Quantum bond vibrations in a C₁₀H₆ skeleton with two four-membered rings and one six-membered ring

In a Su–Schrieffer–Heeger model without Coulomb terms, 10 π electrons in all, each of spin ½, move on 10 carbon atoms, bonded along 1–2–3–4–5–6–7–8–9–10–5, 1–4, 3–6. The one-electron matrix h has −t on each of the 12 bonds, and each t is the coordinate of its own untruncated oscillator, with the potential (t − 1)²/κ and the quantum ω. In units of an unstrained bond's hopping, κ = 0.4 and ω = 0.05. Enclose the ground energy E, counted from the free oscillators' zero-point energy.

Bounds are rounded outwards (lower ones down, upper ones up), and both terms of a bond's energy are rounded so as to lower it. The tables' gaps come from the printed numbers.

At t = 1, det(x + h) = (x − 1)(x + 1)(x⁴ + 3x³ − x² − 5x + 1)(x⁴ − 3x³ − x² + 5x + 1). The occupied Hückel levels are −2.576, −1.747, −1.127, −1.000, −0.197, which before rounding give −13.296. A Lewis structure that doubles 1–4, 2–3, 5–10, 6–7, 8–9, at t = 1.4, gives E ≤ −5·2.4 = −12.

At any geometry the electrons' energy is at least −tr|X|, with X = h − μ, and tr|X| ≤ tr(A + XA⁻¹X)/2 for every matrix A > 0. That is quadratic in the t's, so H lies above a set of softened harmonic oscillators. For μ = 0 and a diagonal A, each atom adds −A/2. A bond gains −ct², with c the mean of 1/A on its two atoms, and its ground energy is −c/(1 − κc) + (ω/2)(√(1 − κc) − 1).
A = 2, as in McClelland's bound, gives E ≥ −10·1 − 12(0.625 + 0.0027) = −17.5324. Better, take A = 1.8 on the six atoms with two bonds and 2.1 on the four atoms with three bonds:
four bonds of type 2–2: c = 5/9, 1 − κc = 7/9, energy −0.7143 − 0.003
four bonds of type 2–3: c = 65/126, 1 − κc = 50/63, energy −0.65 − 0.0028
four bonds of type 3–3: c = 10/21, 1 − κc = 17/21, energy −0.5883 − 0.0026
So E ≥ −(6·1.8 + 4·2.1)/2 − 4·0.7173 − 4·0.6528 − 4·0.5909 = −17.444.

From above, relaxing the bonds to t = 1 + κp, with p the bond order, moves the levels to −3.09, −2.17, −1.45, −1.19, −0.46, at an elastic cost of 1.720. From the unrounded levels, that determinant gives E ≤ −15.001, and mixing in states with one phonon and one electron–hole pair gives E ≤ −15.015 (20 ms). The unrounded levels' HOMO–LUMO gap goes from 0.394 to 0.915. The tables give upper minus lower bound relative to the upper bound's gain over Hückel, here 1.719. The choice A = |X|, with μ at the Fermi level, makes the inequality exact at one geometry. At the relaxed one its diagonal is 1.49, 1.49, 1.69, 1.69, 1.90, 1.90, 1.62, 1.66, 1.66, 1.62. The first two rows are worked above, and each later bound is a separate certificate with a full matrix A.
A | E ≥ | gap
a number | −17.5324 | 146%
by number of bonds | −17.444 | 141%
|X| with every t ≈ 1.22 | no bound: the oscillators are unstable | undefined
|X| at the relaxed geometry | −15.064 | 2.9%
optimized (6 ms) | −15.064 | 2.9%

At the relaxed geometry the comparison potential touches the true one and is convex, so for classical nuclei that geometry is the global minimum (to 10⁻⁶ in energy). The optimized A leaves frequencies of 0.55, 0.71, 0.75, 0.76, 0.77, 0.78, 0.82, 0.85, 0.88, 0.88, 0.89, 0.91 times ω. Against the determinant it loses 0.063, 0.69% of that in the potential's minimum and 99.31% in zero-point energy, while the phonon admixture gains 0.014. Uncertified:
bonds | Hückel p | relaxed t | mean t in the lower bound
1–2 | 0.37 | 1.15 | 1.15
1–4, 2–3 | 0.78 | 1.32 | 1.32
3–4 | −0.01 | 0.97 | 0.98
3–6, 4–5 | 0.59 | 1.22 | 1.22
5–6 | 0.42 | 1.19 | 1.19
5–10, 6–7 | 0.54 | 1.22 | 1.22
7–8, 9–10 | 0.74 | 1.30 | 1.30
8–9 | 0.57 | 1.23 | 1.23

one change | range of relaxed t | E ≥, relaxed A | E ≥, optimized A | E ≤ | gap
ω = 0.03 | as above | −15.039 | −15.039 | −15.009 | 1.8%
ω = 0.3 | as above | −15.374 | −15.359 | −15.074 | 16%
ω = 0.5 | as above | −15.622 | −15.582 | −15.113 | 26%
ω = 1 | as above | −16.242 | −16.099 | −15.191 | 48%
κ = 0.1 | 1.00 to 1.08 | −13.741 | −13.740 | −13.723 | 4.0%
κ = 0.2 | 0.99 to 1.16 | −14.182 | −14.182 | −14.152 | 3.5%
κ = 0.3 | 0.98 to 1.24 | −14.623 | −14.623 | −14.583 | 3.1%
κ = 1.2 | 0.84 to 2.01 | −18.611 | −18.610 | −18.513 | 1.9%
κ = 1.5 | 0.77 to 2.29 | unstable | −19.954 | −19.843 | 1.7%